A local energy with a node for an octic potential in three dimensions

A particle in three dimensions has H = −∇² + V with V = 4r⁸ + r⁴ + 4r² (ħ²/2m = 1). E₀ < E₁ < … are its levels among radial states. Bound the excited level E₁.

Bounds are rounded outwards (lower ones down, upper ones up). Gaps and percentages come from the rounded numbers as printed.

Here ∇²ψ = ψ″ + 2ψ′/r, with weight r².

Let ξ = P exp(−∫W dr) have one node. States that vanish at ξ's node form a subspace of codimension one, on which Barta's argument works on each side, so E₁ ≥ inf U with U = Hξ/ξ = V + div W − W² + (2WP′ − ∇²P)/P and div W = W′ + 2W/r. W is chosen to cancel the pole, and primes mean d/dr.

Take P = r² − 1/3 and W = 9r/2. Then
  2WP′ − ∇²P = 18r² − 6 = 18(r² − 1/3)
  V + div W − W² = 4r⁸ + r⁴ − 65r²/4 + 27/2
  U = 4r⁸ + r⁴ − 65r²/4 + 63/2
  U − 161/8 = 4r⁸ + r⁴ − 65r²/4 + 91/8 = (r² − 1)²(4r⁴ + 8r² + 55/8) + (49/8)(r² − 6/7)² ≥ 0
so E₁ ≥ 161/8 > 20.1.

Upper bound. The eigenvalues of H on any two-dimensional subspace, its Ritz values, lie above E₀ and E₁ in turn. Take φ = e^(−5r²/2) and the orthogonal χ = (r² − 3/10)φ. Matrix elements are taken as (g, Hh) = ∫(g′h′ + Vgh). Averaging over the normalized φ², ⟨rⁿ⁺²⟩/⟨rⁿ⟩ = (n + 3)/10, so ⟨r²⟩ = 3/10, ⟨r⁴⟩ = 3/20, ⟨r⁶⟩ = 21/200, ⟨r⁸⟩ = 189/2000, ⟨r¹⁰⟩ = 2079/20000 and ⟨r¹²⟩ = 27027/200000. Then
  (φ, Hφ) = ⟨4r⁸ + r⁴ + 29r²⟩ = 189/500 + 3/20 + 87/10 = 2307/250
  (φ, Hχ) = ⟨4r¹⁰ − 6r⁸/5 + r⁶ + 287r⁴/10 − 187r²/10⟩ = 2079/5000 − 567/5000 + 21/200 + 861/200 − 561/100 = −561/625
  (χ, Hχ) = ⟨4r¹² − 12r¹⁰/5 + 34r⁸/25 + 142r⁶/5 − 3731r⁴/100 + 1261r²/100⟩ = 27027/50000 − 6237/25000 + 3213/25000 + 1491/500 − 11193/2000 + 3783/1000 = 19851/12500
  ‖χ‖² = ⟨r⁴ − 3r²/5 + 9/100⟩ = 3/20 − 9/50 + 9/100 = 3/50
The Ritz values solve (E − 2307/250)(E − 6617/250) = 209814/15625, so E₀ ≤ 2231/125 − √((431/50)² + 209814/15625) < 8.5 and E₁ ≤ 2231/125 + √((431/50)² + 209814/15625) < 27.3.

So 20.1 ≤ E₁ ≤ 27.3, a gap of 41% of the spacing E₁ − E₀ (17.7). Numerically (uncertified) E₁ ≈ 26.10. On the same scale the lower bound misses it by 34%, and the upper by 6.8%.